A particle in a convex heptagon

The vertices are A(0, 0), B(5, 0), C(5, 2), D(4, 3), E(3, 3), F(1, 2) and G(0, 1). Bound the lowest eigenvalue λ of the continuum −∇² with hard walls.

Bounds are rounded outwards (lower ones down, upper ones up), and mean energies are rounded up. Gaps and errors come from the printed bounds.

Each side has a linear function d that vanishes on it, and a point's distance from it is d/|∇d|.

side | function | length | value at (3, 3/2) | length/distance
AB | d₁ = y | 5 | 3/2 | 10/3
BC | d₂ = 5 − x | 2 | 2 | 1
CD | d₃ = 7 − x − y | √2 | 5/2 | 4/5
DE | d₄ = 3 − y | 1 | 3/2 | 2/3
EF | d₅ = x + 3 − 2y | √5 | 3 | 5/3
FG | d₆ = x + 1 − y | √2 | 5/2 | 4/5
GA | d₇ = x | 1 | 3 | 1/3

The area is S = 12, the perimeter P = 14.0645, and the last column adds up to Q = 8.6000. As d₁ + d₄ = 3, the inradius is R ≤ 3/(1 + 1) ≤ 1.500. With j = 2.4048255… the first zero of J₀, the classical inequalities for convex regions give:

name | inequality | bound
Hersch | λ ≥ (π/2R)² | 1.096
Makai | λ ≥ (πP/4S)² | 0.8473
Faber–Krahn | λ ≥ πj²/S | 1.514
Pólya–Szegő | λ ≤ j²Q/2S | 2.073
Pólya | λ ≤ (πP/2S)² | 3.390

Next, |∇ψ|² = (∂yψ)² + (∂xψ)². The longest chords in these directions are 3×(0, 1) (between E and (3, 0)) and 5×(1, 0) (between G and (5, 1)). On a chord t×v, the squared derivative along v costs at least π²/t², so λ ≥ π²(1/9 + 1/25) ≥ 1.491.

Barta's bound is the infimum of −∇²φ/φ for a positive φ. With φ = d₁ d₂^0.8 d₃^0.3 d₄^0.1 d₅^0.9 d₆^0.1 d₇^0.8 that ratio is

0.16/d₂² + 0.42/d₃² + 0.09/d₄² + 0.45/d₅² + 0.18/d₆² + 0.16/d₇² + 0.6/(d₁d₃) + 0.2/(d₁d₄) + 3.6/(d₁d₅) + 0.2/(d₁d₆) − 0.48/(d₂d₃) + 1.44/(d₂d₅) + 0.16/(d₂d₆) + 1.28/(d₂d₇) − 0.06/(d₃d₄) − 0.54/(d₃d₅) + 0.48/(d₃d₇) − 0.36/(d₄d₅) − 0.02/(d₄d₆) − 0.54/(d₅d₆) − 1.44/(d₅d₇) − 0.16/(d₆d₇).

Exact Bernstein coefficients on 18 triangles show it to be at least 1.36. At (3.1, 1.6), where d = (1.6, 1.9, 2.3, 1.4, 2.9, 2.5, 3.1), it is 1.367. This bound is below Faber–Krahn's.

Crouzeix–Raviart elements prove λ₂ ≥ 3.46, so Temple's bound is mean − variance/(3.46 − mean). The trial states are d₁d₂d₃d₄d₅d₆d₇ times a polynomial. The mean energy and variance below belong to the polynomial that is best for Temple, and Rayleigh's upper bound has its own.

degree | terms | mean | variance | Temple | Rayleigh | gap/Rayleigh | time
0 | 1 | 3.427 | 16.4 | no bound | 3.427 | – | 6 ms
1 | 3 | 2.395 | 2.25 | 0.282 | 2.291 | 88% | 7 ms
2 | 6 | 2.189 | 1.728 | 0.829 | 2.056 | 60% | 9 ms
4 | 15 | 2.094 | 1.5384 | 0.967 | 1.916 | 50% | 10 ms
6 | 28 | 2.051 | 1.294 | 1.132 | 1.879 | 40% | 20 ms
8 | 45 | 2.0042 | 1.027 | 1.298 | 1.8676 | 30% | 40 ms

Lehmann–Goerisch with 786 quintic finite-element functions gives 1.861290 ≤ λ ≤ 1.861294. Measured from the latter, Temple's error at degree 8 is about 89 times Rayleigh's. At F, with 161.6°, ψ grows as r^1.11, but these polynomials as r².